Handy–Bessis bounds for a linear rotor in the potential 25 cos θ + 30 cos²θ, with M = 0

A linear rigid rotor at an angle θ to a field has H = J² + V, with V = 25 cos θ + 30 cos²θ, in units of its rotational constant. Its angular momentum about the field is M = 0, and J is not truncated. Bound the lowest level of this sector, E₀.

Bounds, including derived ones, are rounded outwards (lower ones down, upper ones up). Widths and widening factors come from the printed numbers.

Let z = cos θ, with a prime for d/dz. The lowest state has no node, so μₜ = ∫zᵗψ dz are the moments of a positive measure. For a test function h, (H − E)h = R with
  R = (z² − 1)h″ + 2zh′ + (30z² + 25z − E)h.
At E = E₀, ∫Rψ dz = 0. Taking h = zᵗ gives
  30μₜ₊₂ + 25μₜ₊₁ + [t(t + 1) − E]μₜ − t(t − 1)μₜ₋₂ = 0
With μ₀ = 1, in terms of E and μ₁,
  μ₂ = (E − 25μ₁)/30
  μ₃ = (−5E + 113μ₁ + 6Eμ₁)/180
  μ₄ = (360 + 89E + 6E² − 1925μ₁ − 300Eμ₁)/5400
  μ₅ = (−1800 − 85E − 60E² + 7969μ₁ + 1746Eμ₁ + 36E²μ₁)/32400
  μ₆ = (1800 + 6565E + 1314E² + 36E³ − 292225μ₁ − 19200Eμ₁ − 2700E²μ₁)/972000

Their Hankel matrix must be positive, also when weighted by 1 − z². For instance,
  μ₂ − μ₁² = (E − 25μ₁ − 30μ₁²)/30 ≥ 0
  μ₂μ₄ − μ₃² = (60E − 6E² + E³ − 1500μ₁ + 250Eμ₁ − 25E²μ₁ − 2620μ₁² + 120Eμ₁² − 30E²μ₁²)/27000 ≥ 0
Where that fails, some h has R > 0, which the integral above forbids at E₀. At E = −2.5,
  h = z⁴ + 200z³ − 200z + 110
  h′ = 4z³ + 600z² − 200
  h″ = 12z² + 1200z
  R = 30z⁶ + 6025z⁵ + 5022.5z⁴ − 3100z³ − 1712z² + 650z + 275
R is positive for −1 < z < 1, with minimum 6.5 at z ≈ −0.403. As h > 0 too, the local energy E + R/h exceeds E, and E₀ > −2.5 (Barta).
At E = −1.47,
  h = z⁶ − 2z⁵ − 3z⁴ + 5.5z³ + 1.2z² − 4.4z + 1.9
  h′ = 6z⁵ − 10z⁴ − 12z³ + 16.5z² + 2.4z − 4.4
  h″ = 30z⁴ − 40z³ − 36z² + 33z + 2.4
  R = 30z⁸ − 35z⁷ − 96.53z⁶ + 27.06z⁵ + 79.09z⁴ + 12.085z³ − 8.036z² − 0.768z + 0.393
R is positive for −1 < z < 1, with minimum 0.021 at z ≈ −0.887. Also h > 0, so E₀ > −1.47.
At E = 0.4,
  h = z⁴ − 20z³ + 26z − 5
  h′ = 4z³ − 60z² + 26
  h″ = 12z² − 120z
  R = 30z⁶ − 575z⁵ − 480.4z⁴ + 548z³ + 488z² + 36.6z + 2
R is positive for −1 < z < 1, with minimum 1.3 at z ≈ −0.0404. Here h changes sign at z ≈ 0.198. Kept only where h < 0, so that hR < 0, the test function is a trial state of energy below E, so E₀ < 0.4.
At E = −1.17,
  h = −z⁶ + 10z⁵ + 12z⁴ − 16z³ − 3.5z² + 14.1z − 5.36
  h′ = −6z⁵ + 50z⁴ + 48z³ − 48z² − 7z + 14.1
  h″ = −30z⁴ + 200z³ + 144z² − 96z − 7
  R = −30z⁸ + 275z⁷ + 566.83z⁶ + 131.7z⁵ − 220.96z⁴ − 75.22z³ + 22.605z² + 6.697z + 0.7288
R is positive for −1 < z < 1, with minimum 0.040 at z ≈ −0.704. Here h changes sign at z ≈ 0.518, so E₀ < −1.17.
The table has the best bounds found as more moments are used, each with an exactly checked h. Diagonalization guides the search for E. The interval's width is relative to the first excitation energy in this sector, E₁ − E₀ ≈ 8.26.

moments up to | matrix size | E₀ | width | seconds
z² | 2 | [−5.3, 55.4] | 7.3 | 0.02
z⁴ | 3 | [−4.4, 6.1] | 1.3 | 0.02
z⁶ | 4 | [−2.2, −0.1] | 0.25 | 0.02
z⁸ | 5 | [−1.43, −1.21] | 0.027 | 0.02
z¹⁰ | 6 | [−1.332, −1.3215] | 0.0013 | 0.03
z¹² | 7 | [−1.32630, −1.32595] | 4.2×10⁻⁵ | 0.03
z¹⁴ | 8 | [−1.326161, −1.326132] | 3.5×10⁻⁶ | 0.04
z¹⁶ | 9 | [−1.3261452, −1.3261434] | 2.2×10⁻⁷ | 0.05

With moments up to z⁸: leaving out the matrix weighted by 1 − z² widens the interval to [−1.43, −1.01], by a factor of 1.9.

Let E* be the lowest level for M = 1. With test functions (1 − z²)^(1/2) h,
  R = (z² − 1)h″ + 4zh′ + (30z² + 25z + 2 − E)h
  30μₜ₊₂ + 25μₜ₊₁ + [(t + 1)(t + 2) − E]μₜ − t(t − 1)μₜ₋₂ = 0
  μ₂ = (−2 + E − 25μ₁)/30
  μ₃ = (10 − 5E + 89μ₁ + 6Eμ₁)/180
  μ₄ = (254 + 41E + 6E² − 425μ₁ − 300Eμ₁)/5400
At E = 0.47,
  h = z⁶ − z⁵ − 2.6z⁴ + 3.7z³ + 1.3z² − 4.14z + 1.8
  h′ = 6z⁵ − 5z⁴ − 10.4z³ + 11.1z² + 2.6z − 4.14
  h″ = 30z⁴ − 20z³ − 31.2z² + 22.2z + 2.6
  R = 30z⁸ − 5z⁷ − 47.47z⁶ + 4.47z⁵ + 24.722z⁴ + 0.561z³ − 3.311z² − 0.0942z + 0.154
R is positive for −1 < z < 1, with minimum 0.018 at z ≈ 0.278. Also h > 0, so E* > 0.47.
At E = 0.6,
  h = −z⁶ + 4z⁵ + 6.5z⁴ − 9z³ − 3.1z² + 9.9z − 4.13
  h′ = −6z⁵ + 20z⁴ + 26z³ − 27z² − 6.2z + 9.9
  h″ = −30z⁴ + 80z³ + 78z² − 54z − 6.2
  R = −30z⁸ + 95z⁷ + 239.6z⁶ + 58.1z⁵ − 96.9z⁴ − 35.1z³ + 10.26z² + 4.21z + 0.418
R is positive for −1 < z < 1, with minimum 0.074 at z ≈ −0.645. Here h changes sign at z ≈ 0.634, so E* < 0.6.
Moments up to z¹⁶ put E* in [0.51890024, 0.51890071], and E* − E₀ in [1.84504364, 1.84504591].